A semiclassical series with a proved remainder for a deep well in three dimensions

(a) A particle in three dimensions has H = −∇² + V with V = g²F² and F = r⁵ + 8r³ + 16r (ħ²/2m = 1). E₀ is its lowest energy with angular momentum ℓ = 1. Enclose E₀ for every g > 0.
(b) As in (a), with ℓ = 3.

Bounds are rounded outwards (lower ones down, upper ones up). Percentage gaps come from the rounded numbers as printed.

(a) Writing ψ = rYf(r), with Y a spherical harmonic, makes f a radial function in 5 dimensions, with ∇²f = f″ + 4f′/r and weight r⁴.

If exp(−∫W) decays, E₀ lies between the extremes of the local energy U = V + div W − W², where div W = W′ + 4W/r. With W = gF + W₁, U = g(div F − 2FW₁) + A, where A = div W₁ − W₁². F grows while the corrections stay bounded, so the decay is assured.

Here div F = 9r⁴ + 56r² + 80, which is 80 where F = 0. W₁ = r(9r² + 56)/(2(r² + 4)²) makes the bracket equal to that everywhere, and A = −(27r⁶ + 176r⁴ − 1568r² − 8960)/(4(r² + 4)⁴). Now
  (r² + 4)⁴(A + 1/4) = r⁸/4 − 11r⁶/4 − 20r⁴ + 456r² + 2304 = (r² − 16)²(r⁴/4 + 93r²/32 + 9) + 75r⁶/32 ≥ 0
  (r² + 4)⁴(35/4 − A) = 35r⁸/4 + 587r⁶/4 + 884r⁴ + 1848r² ≥ 0
so 80g − 1/4 ≤ E₀ ≤ 80g + 35/4.

At three couplings, the last bounds on E₀ and their gap as a share of the energy itself are
g | lower | upper | numerical (uncertified) | gap
1/4 | 19.7 | 28.8 | 26.6 | 34%
1 | 79.7 | 88.8 | 87.9 | 10%
4 | 319.7 | 328.8 | 328.5 | 2.8%

(b) Writing ψ = r³Yf(r), with Y a spherical harmonic, makes f a radial function in 9 dimensions, with ∇²f = f″ + 8f′/r and weight r⁸.

If exp(−∫W) decays, E₀ lies between the extremes of the local energy U = V + div W − W², where div W = W′ + 8W/r.

Here div F = 13r⁴ + 88r² + 144, which is 144 where F = 0. W₁ = r(13r² + 88)/(2(r² + 4)²) makes the bracket equal to that everywhere, and A = (13r⁶ + 464r⁴ + 6688r² + 25344)/(4(r² + 4)⁴). Now
  (r² + 4)⁴A = 13r⁶/4 + 116r⁴ + 1672r² + 6336 ≥ 0
  (r² + 4)⁴(99/4 − A) = 99r⁸/4 + 1571r⁶/4 + 2260r⁴ + 4664r² ≥ 0
so 144g ≤ E₀ ≤ 144g + 99/4.

At three couplings, the last bounds on E₀ and their gap as a share of the energy itself are
g | lower | upper | numerical (uncertified) | gap
1/4 | 36.0 | 60.8 | 52.8 | 47%
1 | 144.0 | 168.8 | 165.2 | 15%
4 | 576.0 | 600.8 | 599.6 | 4.1%